Landau levels with both Rashba and Dresselhaus coupling

An electron in the continuum plane has H = ½π² + 0.4(σ_xπ_y − σ_yπ_x) + 0.8(σ_xπ_x − σ_yπ_y), with π = p + ½(−y, x) for a field B = 1, Pauli matrices σ and ħ = m = e = 1. With n the Landau index, the parity (−1)ⁿσ_z is conserved. Enclose E, the lowest Landau level of parity −1.

Bounds, including intermediate ones, are rounded outwards (lower ones down, upper ones up). Relative gaps and percentages come from the printed numbers.

The state (n, σ_z) has energy (n + ½). The Rashba term joins (n, ↑) to (n + 1, ↓), with the squared element 2·1·0.4²(n + 1) = 0.32(n + 1). The Dresselhaus term joins (n, ↓) to (n + 1, ↑), with 1.28(n + 1). The sector is a chain with energies aᵢ and bonds bᵢ from i to i + 1:
i | n, spin | aᵢ | bᵢ²
0 | 0, ↓ | 0.5 | 1.28
1 | 1, ↑ | 1.5 | 0.64
2 | 2, ↓ | 2.5 | 3.84
3 | 3, ↑ | 3.5 | 1.28
4 | 4, ↓ | 4.5 | 6.4
5 | 5, ↑ | 5.5 | 1.92
6 | 6, ↓ | 6.5 | 8.96
7 | 7, ↑ | 7.5 | 2.56
8 | 8, ↓ | 8.5 | 11.52
9 | 9, ↑ | 9.5 | 3.2

Completing the square on the lowering operator leaves 0.5 − 0.32 = 0.18 for ↑ and 0.5 − 1.28 = −0.78 for ↓, so H ≥ −0.78.

Cutting the chain gives upper bounds. For lower bounds, Cauchy–Schwarz trades each bond b of the tail for shifts −w and −b²/w of its two sites. If the tail then stays above ε, there are at most as many levels below ε as negative pivots dᵢ = aᵢ − ε − bᵢ²/dᵢ₊₁.

Keep 4 sites, with w alternating between 0.36 and 1.3 from b₃ on. Site 4 becomes 4.5 − 1.3 − 1.28/0.36 ≥ −0.3556, and site 5 becomes 5.5 − 0.36 − 6.4/1.3 ≥ 0.2169. Every two sites these rise by 0.22 and 0.031. At ε = −0.3572:
  d₃ = 3.8572 − 0.36 ≈ 3.4972
  d₂ = 2.8572 − 3.84/3.4972 ≈ 1.75918
  d₁ = 1.8572 − 0.64/1.75918 ≈ 1.493394
  d₀ = 0.8572 − 1.28/1.493394 ≈ 0.000092
With no negative pivots, E ≥ −0.3572. The plain cut at ε = −0.3504 has
  d₃ = 3.8504
  d₂ = 2.8504 − 3.84/3.8504 ≈ 1.8531
  d₁ = 1.8504 − 0.64/1.8531 ≈ 1.505033
  d₀ = 0.8504 − 1.28/1.505033 ≈ −0.000080
With one negative pivot, E ≤ −0.3504.

Keep 8 sites, with w alternating between 0.34 and 1.3 from b₇ on. Site 8 becomes 8.5 − 1.3 − 2.56/0.34 ≥ −0.3294118, and site 9 becomes 9.5 − 0.34 − 11.52/1.3 ≥ 0.2984615. Every two sites these rise by 0.12 and 0.031. At ε = −0.3568520:
  d₇ = 7.856852 − 0.34 ≈ 7.516852
  d₆ = 6.856852 − 8.96/7.516852 ≈ 5.6648637
  d₅ = 5.856852 − 1.92/5.6648637 ≈ 5.5179206
  d₄ = 4.856852 − 6.4/5.5179206 ≈ 3.6969948
  d₃ = 3.856852 − 1.28/3.6969948 ≈ 3.51062484
  d₂ = 2.856852 − 3.84/3.51062484 ≈ 1.76302963
  d₁ = 1.856852 − 0.64/1.76302963 ≈ 1.49384052
  d₀ = 0.856852 − 1.28/1.49384052 ≈ 0.00000016
With no negative pivots, E ≥ −0.3568520. The plain cut at ε = −0.3568506 has
  d₇ = 7.8568506
  d₆ = 6.8568506 − 8.96/7.8568506 ≈ 5.7164445
  d₅ = 5.8568506 − 1.92/5.7164445 ≈ 5.52097749
  d₄ = 4.8568506 − 6.4/5.52097749 ≈ 3.697635586
  d₃ = 3.8568506 − 1.28/3.697635586 ≈ 3.510683443
  d₂ = 2.8568506 − 3.84/3.510683443 ≈ 1.763046484
  d₁ = 1.8568506 − 0.64/1.763046484 ≈ 1.493842588
  d₀ = 0.8568506 − 1.28/1.493842588 ≈ −0.000000055
With one negative pivot, E ≤ −0.3568506.

In exact arithmetic, with gaps relative to the cyclotron energy 1:
sites | first w | lower | upper | relative gap | seconds
1 | 1.3 | −0.9 | 0.6 | 1.5 | 0.03
2 | 0.41 | −0.38 | −0.23 | 0.15 | 0.03
3 | 1.3 | −0.374 | −0.309 | 0.065 | 0.03
4 | 0.36 | −0.3572 | −0.3504 | 0.0068 | 0.04
5 | 1.3 | −0.3572 | −0.3551 | 0.0021 | 0.04
6 | 0.35 | −0.35686 | −0.35672 | 1.4e-4 | 0.03
8 | 0.34 | −0.3568520 | −0.3568506 | 1.4e-6 | 0.04
10 | 0.34 | −0.3568518890 | −0.3568518817 | 7.3e-9 | 0.04

The eigenstate's weights on sites 0 to 7 are about 0.5771, 0.3310, 0.0682, 0.0212, 0.0020, 4.2e-4, 2.5e-5 and 4.0e-6 (uncertified). They give ⟨σ_z⟩ ≈ −0.295. Second-order perturbation theory from site 0 gives 0.5 − 1.28/1 ≈ −0.780, which is below the best lower bound by 42% of 1.

The first three levels of each parity:
parity | level | lower | upper
+1 | 1 | −0.13970 | −0.13969
+1 | 2 | 0.69524 | 0.69525
+1 | 3 | 1.47134 | 1.47135
−1 | 1 | −0.35686 | −0.35685
−1 | 2 | 0.70229 | 0.70230
−1 | 3 | 1.97551 | 1.97552
The ground level has parity −1, and the first gap lies between 0.21715 and 0.21717.